Levels of the one-dimensional well (1 + x + x²)e^(−x²), from integrals of the potential

On the whole line, H = −d²/dx² − g v(x), with v = (1 + x + x²)e^(−x²). Write its levels as −κ², with κ₁ > κ₂ > …. Bound κ₁ for g = 0.2, 0.6, 1.4, 2.5, 5 and 12, using only integrals of v and its derivatives. Relative errors are in brackets.

Bounds are rounded outwards (lower ones down, upper ones up). Percentages come from the printed numbers.

The Faddeev–Zakharov trace identities say that Σκ = I₁ + m₀, Σκ³ = I₃ − 3m₂, Σκ⁵ = I₅ + 5m₄ and Σκ⁷ = I₇ − 7m₆. The I are the Korteweg–de Vries integrals below, and mₙ = −∫₀^∞ kⁿ ln|t(k)| dk/π, where t is the transmission amplitude. Since |t| ≤ 1, the mₙ are moments of a positive measure, and dropping them gives bounds that alternate in direction.

Here v′ = (1 − 2x² − 2x³)e^(−x²) and v″ = 2x(2x² − 3)(1 + x)e^(−x²). Over the whole line, and enclosed in interval arithmetic,
∫v = 3√π/2 ≈ 2.658681
∫v² = 31√2 √π/32 ≈ 2.428296
∫v³ = 185√3 √π/216 ≈ 2.629381
∫v⁴ = 14169√π/8192 ≈ 3.0656615
∫v′² = 27√2 √π/32 ≈ 2.1149676
∫vv′² = 173√3 √π/324 ≈ 1.6392178
∫v″² = 93√2 √π/32 ≈ 7.284888

I₁ = (1/4)∫gv ≈ 0.6646702g
I₃ = (3/16)∫g²v² ≈ 0.4553055g²
I₅ = (5/32)∫(g³v³ − g²v′²/2) ≈ 0.4108408g³ − 0.1652318g²
I₇ = (35/256)∫(g⁴v⁴ − 2g³vv′² + g²v″²/5) ≈ 0.4191334g⁴ − 0.4482236g³ + 0.1991962g²

For g ≤ 1.4 there is exactly one level: I₁ > 0 requires one, a wall at x = 0.35 removes at most one, and a validated node count finds none on either side of it. So κ₁ lies above I₁ and I₅^(1/5) (if I₅ > 0), and below I₃^(1/3) and I₇^(1/7). Cauchy–Schwarz does better: m₂² ≤ m₀m₄ raises the lower bound, and m₄² ≤ m₂m₆ lowers the upper one. Errors are measured from the middle of the node count's interval.
- g = 0.2: the four integrals are about 0.132934, 0.0182122, −0.00332255 and 0.00505267. So κ₁ is above 0.132 (40%), and below 0.264 (20%) and 0.470 (114%). Cauchy–Schwarz leaves 0.163 (26%) to 0.248 (13%), and node counting gives 0.2194 < κ₁ < 0.2195.
- g = 0.6: the four integrals are about 0.398802, 0.163910, 0.0292582 and 0.0292140. So κ₁ is above 0.398 (25%) and 0.493 (6.5%), and below 0.548 (3.9%) and 0.604 (15%). Cauchy–Schwarz leaves 0.509 (3.5%) to 0.5351 (1.5%), and node counting gives 0.52720 < κ₁ < 0.52721.
- g = 1.4: the four integrals are about 0.930538, 0.892399, 0.803493 and 0.770642. So κ₁ is above 0.930 (3.1%) and 0.9571 (0.28%), and below 0.9628 (0.31%) and 0.9635 (0.38%). Cauchy–Schwarz leaves 0.9580 (0.19%) to 0.96016 (0.035%), and node counting gives 0.959826 < κ₁ < 0.959827.

With any number of levels, κ₁³ ≤ I₃, κ₁⁷ ≤ I₇ and κ₁² ≥ I₅/I₃. If κ₁³ has to exceed I₃/2, then κ₁⁵ + (I₃ − κ₁³)^(5/3) ≥ I₅ is stronger.
- g = 2.5: the four integrals are about 1.66168, 2.84566, 5.38669 and 10.6139. So κ₁ is below 1.418 (1.2%) and 1.40138 (0.045%), and above 1.375 (1.8%) and 1.3991 (0.12%). As I₁ exceeds the best upper bound, there are at least two levels. Node counting gives 1.400748 < κ₁ < 1.400749, and numerically κ ≈ 1.401 and 0.4120, whose cubes make up 99% of I₃.
- g = 5: the four integrals are about 3.32335, 11.3826, 47.2243 and 210.910. So κ₁ is below 2.25 (4.9%) and 2.1479 (0.18%), and above 2.03 (5.3%) and 2.1426 (0.064%). As I₁ exceeds the best upper bound, there are at least two levels. Node counting gives 2.14397 < κ₁ < 2.14398, and numerically κ ≈ 2.144, 1.145 and 0.09358, whose cubes make up 99.8% of I₃.
- g = 12: the four integrals are about 7.97604, 65.5640, 686.140 and 7945.30. So κ₁ is below 4.04 (13%) and 3.608 (1.3%), and above 3.23 (9.3%) and 3.39 (4.8%). As I₁ exceeds twice the best upper bound, there are at least three levels. Node counting gives 3.5605 < κ₁ < 3.5606, and numerically κ ≈ 3.561, 2.530, 1.591 and 0.4961, whose cubes make up 99.9% of I₃.